Two electrons on a 4-sphere, between two solvable couplings

Two electrons on the surface of a 4-sphere in ℝ⁵ have H = −½(∇₁² + ∇₂²) + V, with V = 6/r along the chord r, for unit radius. For a radius of 6 bohr the energy is E/36 hartree. E is the lowest level of symmetry ¹D°, whose states are functions of r times (x₁y₂ − x₂y₁)(z₁ − z₂) + (x₁z₂ − x₂z₁)(y₁ − y₂).

Bounds are rounded outwards (lower ones down, upper ones up), and λ's fraction of the way between the solvable couplings is rounded down. Relative errors come from the printed numbers.

Write the state as f(r) times the free state with orbital momenta 1 and 2. On f, H = 7 + K + V, and means ⟨…⟩ have the weight r⁷(4 − r²)² on [0, 2]. Here Krᵏ = ¼k(k + 12) rᵏ − k(k + 6) rᵏ⁻². With V = λ/r and ε = E − 7, f = Σcₖrᵏ needs k(k + 6)cₖ = λcₖ₋₁ + [¼(k − 2)(k + 10) − ε]cₖ₋₂, with c₀ = 1.

To end at degree 1 the series needs ε = 13/4, and then c₁ = (1/7)λ and c₂ = −13/64 + (1/112)λ². The largest zero of c₂, λ² = 91/4, λ ≈ 4.76970, gives the nodeless ground state f ≈ 1 + 0.6814r.

To end at degree 2 the series needs ε = 7, and then c₁ = (1/7)λ, c₂ = −7/16 + (1/112)λ² and c₃ = −(109/3024)λ + (1/3024)λ³. The largest zero of c₃, λ² = 109, λ ≈ 10.4403, gives likewise f ≈ 1 + 1.491r + 0.5357r².

ε(λ) is concave, being a minimum of linear functions, and λ = 6 lies at least 0.21696 of the way from 4.76970 to 10.4403, so ε ≥ 13/4 + 0.21696 × 15/4 ≥ 4.0636. The two exact states, used as trial states, give the tangents 13/4 + 1.2303 × 0.67120 ≤ 4.0758 and 7 − 4.4403 × 0.65238 ≤ 4.1033, whose slopes are their means of 1/r.

At λ = 6 itself, take ε = 3.82, the best from a scan, and stop at degree 2, working with exact coefficients and rounding only for display:
f ≈ 1 + (6/7)r + 0.082679r²
(K + V − 3.82)f ≈ 0.007500r + 0.2629r².
Both are positive, so Barta gives ε ≥ 3.82.
With 5.15 and degree 1:
f ≈ 1 + (6/7)r
(K + V − 5.15)f ≈ −0.007143 − 1.629r.
Their signs differ everywhere, so the mean energy is lower and ε ≤ 5.15.

⟨Krᵏ⟩ = 0 and ⟨r⟩ = 640/429 give ⟨r²⟩ = 16/7, ⟨r³⟩ = 512/143 and ⟨r⁴⟩ = 40/7. So Barta's unrounded f has ⟨f²⟩ ≈ 6.1612, mean 3.82 + 0.2532204 and variance 0.002303. The series ends at degree 3 with one change of sign at λ ≈ 5.579, where the second level is therefore at least 45/4, and it rises with λ, so Temple subtracts 0.002303/(45/4 − 4.0732204).

Against the estimate ε ≈ 4.07291402 from 14 powers:
method | ε | relative error
chord | ≥ 4.0636 | 0.23%
series of degree 2 | ≥ 3.82 | 6.2%
Temple | ≥ 4.072899 | 0.00037%
better tangent | ≤ 4.0758 | 0.071%
series of degree 1 | ≤ 5.15 | 26%
mean of Barta's f | ≤ 4.07323 | 0.0078%
Hence 11.072899 ≤ E ≤ 11.07323.